³⁴Cl in the s1/2–d3/2–f7/2 shell model with a Gaussian force

³⁴Cl is modelled as three protons and three neutrons outside an inert ²⁸Si core, in the finite basis of the orbits 1s1/2, 0d3/2 and 0f7/2 at ε = 0, 1.3 and 3.6 MeV. They interact only through the force v exp(−r₁₂²/b²), for oscillator orbitals of length b, with v = −30, −30, 0 and 0 MeV in triplet-even, singlet-even, triplet-odd and singlet-odd states. Bound the ground-state energy E, the lowest of 12,412 levels.

Bounds are rounded outwards (lower ones down, upper ones up). Gaps come from the printed numbers, and each set of other percentages is rounded to sum to 100%, counting any unlisted rest.

Some diagonal elements of the interaction V, in MeV:
d3/2–d3/2, J = 0…3: −1.65, −1.37, −0.52, −1.97
d3/2–f7/2, J = 2…5: −2.42, −1.31, −0.81, −1.84 (T = 0) and −0.05, −0.33, −0.05, −1.51 (T = 1)
f7/2–f7/2, J = 0…7: −1.98, −1.18, −0.84, −0.87, −0.41, −0.83, −0.28, −1.94
Between J = 0 pairs in s1/2, d3/2, f7/2, V ≈ [−2.44, −0.66, −0.78; −0.66, −1.65, −1.53; −0.78, −1.53, −1.98].

Average over all determinants of protons (s1/2)² (d3/2)¹, neutrons (s1/2)² (d3/2)¹. Pair counts times means of the unrounded V, isospin 0 then 1, are 3·(−2.441) + 3·(−2.441) for s1/2–s1/2, 2·(−1.737) + 6·(−0.579) for s1/2–d3/2 and (5/8)·(−1.788) + (3/8)·(−0.708) for d3/2–d3/2. With Σε = 2.6, this centroid gives E ≤ −20.37.

H is the sum over 15 pairs of V + (ε₁ + ε₂)/5, whose lowest eigenvalues, with their (J, T), are at least −3.428 (0⁺, 1), −2.899 (1⁺, 0), −2.339 (1⁺, 0) and −1.527 (3⁺, 0). So E ≥ 15·(−3.428) ≥ −51.42. By Yang's bound one pair state holds at most 6·24/(2·28) = 18/7 pairs, so filling the multiplets gives E ≥ (54/7)·(−3.428) + (51/7)·(−2.899) ≥ −47.57.

Minimizing ⟨H⟩ over two-body density matrices that obey necessary conditions gives a lower bound. Coupled to good angular momentum, the matrix has 47 entries. D, Q and G require ⟨O†O⟩ ≥ 0 for O = aa, a†a† and a†a, and T1 and T2 require ⟨O†O + OO†⟩ ≥ 0 for a†a†a† and a†a†a, in blocks labelled by the rank, parity and isospin of O. Where a row's optimum clearly violates a block not yet imposed, one is named.
conditions | blocks, largest size | E ≥ | gap | violated eigenvalue | time
D | 18, 4 | −51.42 | 2150% | G(1⁺, 0): −3.1 | 20 ms
DQ | 36, 4 | −50.43 | 2078% | G(1⁺, 0): −2.0 | 40 ms
DG | 42, 5 | −24.40 | 192% | T2(3/2⁺, 1/2): −0.12 | 50 ms
DQG | 60, 5 | −24.40 | 192% | T2(3/2⁺, 1/2): −0.12 | 70 ms
+T1 | 93, 13 | −24.21 | 178% | T2(3/2⁺, 1/2): −0.086 | 0.2 s
+T2 | 132, 38 | −23.30 | 112% | – | 0.5 s
From above, Hartree–Fock (0.1 s) gives −21.07 and diagonalization in the better parity sector (6,240 states, 0.2 s) gives −21.75. So −23.30 ≤ E ≤ −21.75 MeV, with the lower bound from the +T2 row, whose own certificate isn't printed. Gaps to that upper bound are shares of 1.38 MeV, the trial state's gain below the centroid.

In the trial state, the DQG certificate's squares make up its gap of 2.65 MeV (G 91%, D 9%). Of its 24 G blocks, these matter most. Listed, from unrounded values, are the lowest eigenvalue at the DQ optimum, the MeV lost if the block is dropped, its squares' value in the trial state, and the main transitions in its leading square.
block | eigenvalue | loss | value | transitions
(0⁺, 1) | 0.29 | 5.3 | 1.09 | 68% f7/2→f7/2, 18% s1/2→s1/2, 14% d3/2→d3/2
(1⁺, 0) | −2.00 | 3.0 | 0.13 | 90% f7/2→f7/2, 5% s1/2→s1/2
(1⁺, 1) | −0.35 | 1.3 | 0.87 | 46% f7/2→f7/2, 24% s1/2→s1/2, 14% d3/2→d3/2
(3⁻, 0) | −0.88 | 0.65 | 0.14 | 73% f7/2→s1/2, 21% f7/2→d3/2, 4% d3/2→f7/2
(2⁺, 0) | −1.48 | 0.13 | 0.10 | 85% d3/2→s1/2, 14% s1/2→d3/2
(3⁺, 0) | −1.10 | 0.079 | 0.01 | 100% f7/2→f7/2
(5⁻, 0) | −0.67 | 0.051 | 0.03 | 89% f7/2→d3/2, 11% d3/2→f7/2
(4⁻, 0) | −0.87 | 0.014 | 0.02 | 62% f7/2→s1/2, 34% f7/2→d3/2

The orbits' occupations (uncertified), and the number of pairs in the fullest J = 0 isotriplet, with I the total spin:
optimum | s1/2 | d3/2 | f7/2 | pairs | ⟨I²⟩
DQ | 2.07 | 2.20 | 1.72 | 14.87 | −147.6
DQG | 3.22 | 2.35 | 0.43 | 2.79 | 0.1
+T1 | 3.22 | 2.17 | 0.61 | 2.74 | 1.0
+T2 | 3.37 | 2.10 | 0.53 | 2.66 | 1.7
Hartree–Fock | 3.98 | 2.02 | 0 | 2.97 | 12.1
diagonalization | 3.85 | 1.97 | 0.18 | 2.89 | 0

The lowest level of each of these spins, with the same H, has these two lower bounds and upper bound:
I | DQG | +T2 | E ≤
0 | −24.40 | −22.78 | −21.75
1 | −24.36 | −23.30 | −21.22
2 | −24.27 | −23.22 | −20.14
3 | −24.08 | −22.97 | −21.57
4 | −23.76 | −22.50 | −17.40
5 | −23.24 | −21.82 | −18.46
6 | −22.54 | −20.96 | −15.78
These figures can't order I = 1, 2, 3, 4 or 5 against I = 0. Above the I = 0 level, I = 6 lies at 0.79 to 7.00 MeV.